Free energy of a spin-1/2 Heisenberg cluster on a bipyramid over a 7-gon

Quantum spins a, b, c, d, e, f, g, h, i of size 1/2 have H = ΣJ S·S′ = a·b + a·c + a·d + a·e + a·f + a·g + a·h + b·c + b·h + b·i + c·d + c·i + d·e + d·i + e·f + e·i + f·g + f·i + g·h + g·i + h·i. With ħ and Boltzmann's constant 1, bound F = −T ln Z at T = 1.

Bounds are rounded outwards (lower ones down, upper ones up), and the gaps between them come from the printed numbers.

There are 2⁹ = 512 states. With X = S(S + 1) = 3/4, the means mₙ of Hⁿ over them are m₁ = 0, m₂ = ΣJ²XX′/3 = (21×(3/4)²)/3 = 63/16 and, with 14 triangles, m₃ = (2/3)ΣΠ(JX) − ΣJ³XX′/6 = (2/3)(14×27/64) − (189/16)/6 = 63/32. Exact integer traces give the next ones as 11277/256, 17535/256, 3039435/4096, 16506693/8192.

Adding angular momenta, (a·b + a·h + b·h) ≥ −3/4, (a·c + a·d + c·d) ≥ −3/4, (a·e + a·f + e·f) ≥ −3/4, g·(a + f + h) ≥ −5/4, (b·c + b·i + c·i) ≥ −3/4, d·e ≥ −3/4 and i·(d + e + f + g + h) ≥ −7/4, so H ≥ −27/4. Parallel spins give the ceiling 21/4.

Z/512 is the mean over the spectrum of φ(x) = exp(−x), whose derivatives alternate in sign. A Gauss, Radau or Lobatto rule replaces the spectrum by a few weighted nodes with the same first K moments. It fixes none, one or both of those two ends as nodes, and the others are the roots of an orthogonal polynomial. By Hermite's remainder it overestimates Z if it has a node at −27/4, and otherwise underestimates it.
K = 2: Radau gives (7/88) φ(−27/4) + (81/88) φ(7/12) ≈ 67.94 + 0.51, so F ≥ −10.465.
   Radau gives (7/8) φ(−3/4) + (1/8) φ(21/4) ≈ 1.852 + 0.001, so F ≤ −6.855.
K = 3: Lobatto gives (7/208) φ(−27/4) + (126/143) φ(−1/4) + (15/176) φ(21/4) ≈ 28.74 + 1.13 + 0.0004, so F ≥ −9.636.
   Gauss, from the roots of 16x² − 8x − 63, gives (9/16) φ(−7/4) + (7/16) φ(9/4) ≈ 3.237 + 0.046, so F ≤ −7.427.
K = 4: Radau, from the roots of 40x² − 62x − 133, gives (49/4216) φ(−27/4) + 0.6677 φ((31 − √6281)/40) + 0.3207 φ((31 + √6281)/40) ≈ 9.926 + 2.231 + 0.020, so F ≥ −8.738.
   Radau, from the roots of 8x² + 10x − 21, gives 0.3697 φ((−5 − √193)/8) + 0.5886 φ((−5 + √193)/8) + (1/24) φ(21/4) ≈ 3.922 + 0.194 + 0.0002, so F ≤ −7.653.
K = 5: Lobatto, from the roots of 276x² + 127x − 779, gives 0.004359 φ(−27/4) + 0.46032 φ(−1.9258) + 0.5006 φ(1.466) + 0.03470 φ(21/4) ≈ 3.723 + 3.158 + 0.116 + 0.0002, so F ≥ −8.184.
   Gauss, from the roots of 336x³ − 472x² − 3523x + 1197, gives 0.24980 φ(−2.7979) + 0.6226 φ(0.3287) + 0.1276 φ(3.874) ≈ 4.099 + 0.448 + 0.003, so F ≤ −7.753.
K = 6: Radau, from the roots of x³ − 2.4538x² − 8.8592x + 7.0504, gives 0.001823 φ(−27/4) + 0.32653 φ(−2.4174) + 0.5760 φ(0.6990) + 0.09564 φ(4.172) ≈ 1.557 + 3.663 + 0.286 + 0.001, so F ≥ −7.945.
   Radau, from the roots of x³ + 1.2649x² − 7.1480x − 3.4454, gives 0.16182 φ(−3.1746) + 0.5463 φ(−0.4583) + 0.2666 φ(2.368) + 0.02528 φ(21/4) ≈ 3.870 + 0.864 + 0.025 + 0.0001, so F ≤ −7.798.

Twenty traces took 0.1 s. Gaps are relative to −T ln 512 − F, which is 1.58 at the last row's midpoint, and K = 11 is skipped.
K | F ≥ | F ≤ | gap
6 | −7.945 | −7.798 | 9.3%
7 | −7.844 | −7.809 | 2.2%
8 | −7.8250 | −7.8150 | 0.63%
9 | −7.8176 | −7.8158 | 0.11%
10 | −7.81666 | −7.81623 | 0.027%
12 | −7.816300 | −7.816287 | 0.00082%
13 | −7.8162895 | −7.8162882 | 8.2×10⁻⁵%
For the lower bound at K = 6, the bond-by-bond floor −63/4 gives −10.639, and the floor −4.31 from a certified diagonalization gives −7.844.

The susceptibility has χT = tr M²e^(−H/T)/Z, with M = ΣSᶻ. The same rules bound that trace, on the spectrum weighted by M², and it is divided by the opposite bound on Z. The mean of M² over all states is ΣX/3 = 9/4, that of M²H is (2/9)ΣJXX′ = 21/8, and higher powers of H give 819/64, 1239/32, 203021/1024, 1677571/2048. With K = 12:
T | F ≥ | F ≤ | χT ≥ | χT ≤
4 | −25.424 | −25.423 | 1.706 | 1.707
2 | −13.369 | −13.368 | 1.345 | 1.346
1 | −7.817 | −7.816 | 0.948 | 0.949
1/2 | −5.553 | −5.544 | 0.61 | 0.65
1/4 | −5.35 | −4.72 | 0.02 | 9.96